A moment bootstrap for the Hubbard model on a branched chain with five sites per cell at n = 1

Spin-½ electrons move on an infinite one-dimensional lattice with sites A, B, C, D and E in each cell. Each cell's bonds, with the far end's cell offset in brackets, are of three types:
  α: A–B, B–D
  β: B–C, B–E(1)
  γ: C–E
Coordination numbers are 1 for A and D, 4 for B, and 2 for C and E.

  H = −Σ_bonds t T_ij + Σ_sites (U/2) q_i²,

with T_ij = Σ_σ (c†_iσ c_jσ + h.c.) and q_i = n_i − 1. Here t = 1 and U = 6. There is n = 1 electron per site, and e is the ground-state energy per site. Which families of operators raise the lower bound on e most?

Bounds on e are rounded outwards (lower ones down, upper ones up), and a tiny safety margin can shift even round values. Gaps and percentages come from the rounded bounds.

For any operators O_a, the matrix ⟨O_a† O_b⟩ is positive semidefinite. The expectation values (moments) of a ground state averaged over the symmetries of H, particle–hole included, obey this. So the least energy of all symmetric moments that do, and that have the given density, is a lower bound, which a sum of squares certifies. Sites are named by position, so B1 is site B of cell 1. The equations of motion
  [c↑(A0), H] = 6(n↓(A0) − ½) c↑(A0) − c↑(B0),
  [c↑(B0), H] = −[c↑(A0) + c↑(C0) + c↑(D0) + c↑(E1)] + 6(n↓(B0) − ½) c↑(B0),
  [c↑(C0), H] = −[c↑(B0) + c↑(E0)] + 6(n↓(C0) − ½) c↑(C0)
suggest which O to try.

Positive density matrices on single bonds, kept throughout, give e ≥ −1.0001. At that optimum the amplitudes g = ⟨c†_i↑ c_j↑⟩ around site B have Σg² = 4 × 0.400² ≈ 0.640, above Pauli's limit ⟨n↑⟩(1 − ⟨n↑⟩) = 0.500 × 0.500 ≈ 0.250. Operators are taken from windows: those of radius 0 to 5, counted in bonds, around the sites C0 E0 hold 2, 4, 10, 12, 14 and 20 sites. Taking as O every c_i and c†_i in the largest window gives −0.8033. That optimum has Σg² = 2 × 0.227² + 2 × 0.271² ≈ 0.250. The site is empty, spin up, spin down or doubly occupied with probabilities 0.040, 0.460, 0.460 and 0.040, for which Cauchy–Schwarz allows 0.460(√0.040 + √0.040)² ≈ 0.074, so no state has these moments. Adding b_iσ = (2n_i,−σ − 1)c_iσ gives −0.5010. With windows of radius 0, 1, 2, 3 and 5 this bound is −1.0001, −0.7711, −0.5021, −0.5012 and −0.5010.

Upper bounds come from trial states. Uncorrelated sites, filled at random so as to minimize just the on-site terms, have energy 0. A Hartree–Fock state in a doubled cell (local spins up to 0.47, hardly any net spin) gives e ≤ −0.3185. Matrix-product states of bond dimension 16, 40 and 100 give e ≤ −0.3891, −0.3900 and −0.3901. A gap is the distance from a lower bound to −0.3901, relative to the energy 0.3901 gained over the uncorrelated sites.

Each round now tries every remaining family and keeps the best. One-site operators fill the window of radius 5, and the others that of radius 4, which has 13 bonds. Here a pair i, j is a bond; a triple i, j, k is any three connected sites; S is the spin. Adjoints and all spin components are included. The 4-site ρ is the density matrix of the sites A0 B0 C0 E0. A ground state also has ⟨[H, O]⟩ = 0, which is tried for number-conserving O of low degree whose equation needs no new moments. Trials above a size limit were skipped. Each entry is the rise of the rounded lower bound, in percent of the distance 0.1109 from −0.5010 to the upper bound, and 0 stands for anything under 0.05.
family | new moments at first | round 1 | round 2 | round 3 | round 4 | round 5 | round 6
{n_i, n_i², S_i, c†_i c_j} | 238 | 9.2 | 0 | 0 | 0 | 0 | 0
{c_i c_i, c_i c_j} | 81 | 0 | 0 | 0 | 0 | 0 | 0
q_i c_j | 134 | 20.0 | 0.9 | 0.8 | 0.7 | 0.4 | 0.5
S_i c_j | 170 | 71.2 | kept | kept | kept | kept | kept
c†_i c_j c_j | 132 | 7.0 | 0.6 | 0.9 | 0.8 | kept | kept
S_i S_j | 65 | 8.2 | 0 | 0 | 0 | 0 | 0
q_i q_j | 27 | 0 | 0 | 0 | 0 | 0 | 0
S_i b_j | 170 | 44.0 | 11.8 | kept | kept | kept | kept
q_i b_j | 134 | 18.6 | 0.4 | 0.5 | 0.5 | 0.2 | 0.2
c†_i c_j c_k | 1154 | 26.3 | not tried | not tried | not tried | not tried | not tried
q_i q_j c_k | 445 | 0 | 0 | 0.1 | 0.5 | not tried | not tried
4-site ρ | 456 | 25.7 | 6.3 | 4.1 | kept | kept | kept
⟨[H, O]⟩ = 0 | 0 | 2.0 | 1.2 | 0.9 | 0.6 | 0.6 | kept
Most of what S_i b_j offered in round 1 is also supplied by S_i c_j. Most of what 4-site ρ offered in round 1 is also supplied by S_i c_j.

In the ladder each row adds to those above it. The last columns are some uncertified means at one optimum. Sums and limits use their unrounded values.
added | moments | largest matrix | seconds for this solve alone | lower bound | gap | q_i² on A and D | T_ij on α | T_ij on β | S_i·S_j on α | S_i·S_j on β | Σg² | its Cauchy–Schwarz limit
bonds only | 21 | 4 | <0.1 | −1.0001 | 156% | 0.200 | 1.600 | 1.600 | −0.600 | −0.600 | 0.640 | 0.160
c_i | 39 | 20 | <0.1 | −0.8033 | 106% | 0.056 | 0.907 | 1.085 | −0.690 | −0.690 | 0.250 | 0.074
b_i | 84 | 40 | <0.1 | −0.5010 | 28% | 0.053 | 0.825 | 0.727 | −0.605 | −0.451 | 0.151 | 0.154
S_i c_j | 254 | 66 | <0.1 | −0.4220 | 8.2% | 0.062 | 0.742 | 0.648 | −0.348 | −0.246 | 0.121 | 0.150
S_i b_j | 538 | 92 | 0.3 | −0.4089 | 4.8% | 0.060 | 0.732 | 0.635 | −0.343 | −0.247 | 0.117 | 0.150
4-site ρ | 950 | 92 | 0.8 | −0.4043 | 3.6% | 0.060 | 0.728 | 0.614 | −0.340 | −0.225 | 0.113 | 0.149
c†_i c_j c_j | 1180 | 118 | 1 | −0.4034 | 3.4% | 0.060 | 0.727 | 0.612 | −0.340 | −0.224 | 0.113 | 0.149
⟨[H, O]⟩ = 0 | 1180 | 118 | 1 | −0.4027 | 3.2% | 0.060 | 0.730 | 0.594 | −0.344 | −0.221 | 0.111 | 0.147
q_i c_j | 1462 | 144 | 2 | −0.4022 | 3.1% | 0.060 | 0.730 | 0.591 | −0.345 | −0.221 | 0.110 | 0.147
A spin with four neighbours has Σ_j S_i·S_j ≥ −1.5. In the row 'b_i', site B holds a spin with probability 0.810, which allows −1.215, yet the sum is −2.112. The later rows respect this to 0.01 at that site.

From the bound −0.4022 after round 6, leaving out b_i costs 0.0242; c_i costs 0.0218; S_i c_j costs 0.0137; S_i b_j costs 0.0052; 4-site ρ costs 0.0034; ⟨[H, O]⟩ = 0 costs 0.0008; c†_i c_j c_j costs 0.0007; q_i c_j costs 0.0005.

The gap 0.0121 of the best bound splits among the terms of H by the difference of their uncertified means:
term | coefficient per site | mean in the bound | in the best trial state | part of the gap
q_i² on A and D | 1.2 | 0.05979 | 0.06226 | 0.0030
q_i² on B | 0.6 | 0.17842 | 0.17473 | −0.0022
q_i² on C and E | 1.2 | 0.11875 | 0.11548 | −0.0039
T_ij on α bonds | −0.4 | 0.73033 | 0.75087 | −0.0082
T_ij on β bonds | −0.4 | 0.59116 | 0.52958 | 0.0246
T_ij on γ bonds | −0.2 | 0.97428 | 0.98041 | −0.0012

Result: −0.4022 ≤ e ≤ −0.3901, a gap of 3.1%. The best mean-field energy found, −0.3185, is too high by 0.0716 to 0.0837.